Band minimum with Rashba spin–orbit coupling, in a centred rectangular lattice with plane group c2mm

A spin-½ particle in the infinite plane has H = p² + 0.6 p₁σy − 0.6 p₂σx + V, where p₁ and p₂ are the components of −i∇ along ∇x and across it (on the side of ∇y), and

V = 0.5 C₁
C₁ = cos x cos y

The coordinates are the phases bᵢ·r of the conventional cell's reciprocal basis, so ∇² = ∂x² + 0.75∂y², with energies in units of ħ²b₁²/2m. Reciprocal vectors G = (h, j) have integer entries with h + j even, and |G|² = h² + 0.75j². Bound its least energy E₁ over all Bloch vectors.

Bounds are rounded outwards (lower ones down, upper ones up), and squared distances are rounded up. Percentages come from the printed numbers.

Term by term, V ≥ v = −(0.5×1) = −0.5. First bound E₀, the least energy of p² + V, whose eigenfunction is positive and so fully symmetric.

function | t = p² | mean square
f₁ = 1 | 0 | 1
f₂ = cos x cos y | 1.75 | 1/4
f₃ = cos 2y | 3 | 1/2
f₄ = cos 2x | 4 | 1/2
f₅ = cos 2x cos 2y | 7 | 1/4

C₁f₁ = f₂
Vf₁ = 0.5 f₂
C₁f₂ = (1/4) f₁ + (1/4) f₃ + (1/4) f₄ + (1/4) f₅
Vf₂ = 0.125 f₁ + 0.125 f₃ + 0.125 f₄ + 0.125 f₅

Orthogonal to f₁ and f₂, p² + V ≥ t + v ≥ 3 − 0.5 = 2.5. So E = −0.036 is a lower bound if the Schur complement of p² + V − E on f₁ and f₂ is nonnegative. Each other function lowers that by at most the product of its couplings over t + v − E, which leaves [[a, b], [b, c]], with
a = 0.036
c = 0.4465 − 0.0078125/2.536 − 0.0078125/3.536 − (1/256)/6.536 ≥ 0.4406
b = 0.125
As a > 0 and ac ≥ b², E₀ ≥ −0.036. From above, f₁ + u f₂ has energy (0.25 u + 0.4375 u²)/(1 + 0.25 u²), and u = −0.28 gives E₀ ≤ −0.035. More functions give −0.03541 ≤ E₀ ≤ −0.03540.

Without V the least energy is min [p² − 0.6 |p|] = −0.09, so E₁ ≥ −0.5900. Multiplying the minimizing spinor plane wave by that eigenfunction gives E₁ ≤ E₀ − 0.09 ≤ −0.1254. Completing squares, H = (p₁ + 0.3σy)² + (p₂ − 0.3σx)² − 0.18 + V. A gauge field, even a matrix one, can't bring the kinetic energy below that of the spinor's modulus, so this diamagnetic inequality gives E₁ ≥ E₀ − 0.18 ≥ −0.2155. Or give a share s of p² to the spin terms and the rest to V, and add the two parts' least energies. These rows include the best of s = 0.1, 0.2, …, 0.9:

s | spin part ≥ | lattice part ≥ | E₁ ≥
0.4 | −0.2250 | −0.0582 | −0.2832
0.6 | −0.1500 | −0.0849 | −0.2349
0.8 | −0.1125 | −0.1511 | −0.2636

V's symmetries, with the spin turned to match, and time reversal leave 1/4 of the zone, a quadrilateral with corners Γ = (0, 0), (0, 1), (7/8, 0) and (1/8, 1). Keep 82 spinor waves, and use H ≥ p² − 0.6 |p| − 0.5 on the rest, with |p| ≥ |G| − max |k|, in a Schur complement at energy 0.8, to get a lower matrix. Cut the domain into cells, and let μ be the lower matrix's least eigenvalue at k, which is at most the lowest band there. For any point c, μ − |k − c|² is concave in k, so its least value at the corners bounds the whole cell. With rounded entries, eight triangles give E₁ ≥ −0.1479:

corners | μ there | c | squared distance to c | least difference
Γ, (0, 1/2), (1/16, 1/2) | −0.0443, −0.1151, −0.1138 | (0.02, 0.34) | 0.0871, 0.0196, 0.0211 | −0.1349
Γ, (1/4, 1/4), (1/16, 1/2) | −0.0443, −0.1280, −0.1138 | (0.14, 0.32) | 0.0964, 0.0158, 0.0304 | −0.1442
Γ, (7/16, 0), (1/2, 1/2) | −0.0443, −0.1137, −0.0052 | (0.3, 0.13) | 0.1027, 0.0316, 0.1427 | −0.1479
(0, 1/2), (0, 1), (1/16, 1/2) | −0.1151, 0.1403, −0.1138 | (0.02, 0.5) | 0.0004, 0.1879, 0.0019 | −0.1157
(1/16, 1/2), (0, 1), (1/8, 1) | −0.1138, 0.1403, 0.1013 | (1/16, 1/2) | 0, 0.1915, 0.1915 | −0.1138
(1/16, 1/2), (1/2, 1/2), (1/8, 1) | −0.1138, −0.0052, 0.1013 | (0.16, 0.5) | 0.0096, 0.1156, 0.1888 | −0.1234
(1/4, 1/4), (1/2, 1/2), (1/16, 1/2) | −0.1280, −0.0052, −0.1138 | (0.17, 0.35) | 0.0139, 0.1258, 0.0285 | −0.1423
(7/16, 0), (7/8, 0), (1/2, 1/2) | −0.1137, 0.1013, −0.0052 | (0.45, 0.11) | 0.0093, 0.1897, 0.1166 | −0.1230

Ritz's value at about (0, 0.352), found by the bisection below, gives E₁ ≤ −0.130591. The slack is the distance to the best upper bound, as a share of E₀ − E₁ ≈ 0.0952. Now bisect the worst cell repeatedly, each half keeping its parent's bound if that is better. Here the corner values and distances aren't rounded.

method | E₁ ≥ | slack | time
diamagnetic | −0.2155 | 89% | –
sharing, s = 0.6 | −0.2349 | 110% | –
two triangles | −0.2640 | 140% | 14 ms
eight triangles | −0.1466 | 17% | 82 ms
30 triangles | −0.1324 | 1.9% | 0.3 s
120 triangles | −0.130592 | 0.0011% | 1.3 s

So −0.130592 ≤ E₁ ≤ −0.130591. At Γ the band is at least −0.0443, so the minimum isn't there. The spin terms gain between 1.05 and 1.06 times what they do without V. At other couplings:

spin–orbit terms times | E₀ − E₁ | without V | a near-best k
0.5 | [0.0235, 0.0236] | 0.0225 | (0.0002, 0.17)
1 | [0.0951, 0.0952] | 0.0900 | (0, 0.35)
1.5 | [0.2183, 0.2184] | 0.2025 | (0, 0.54)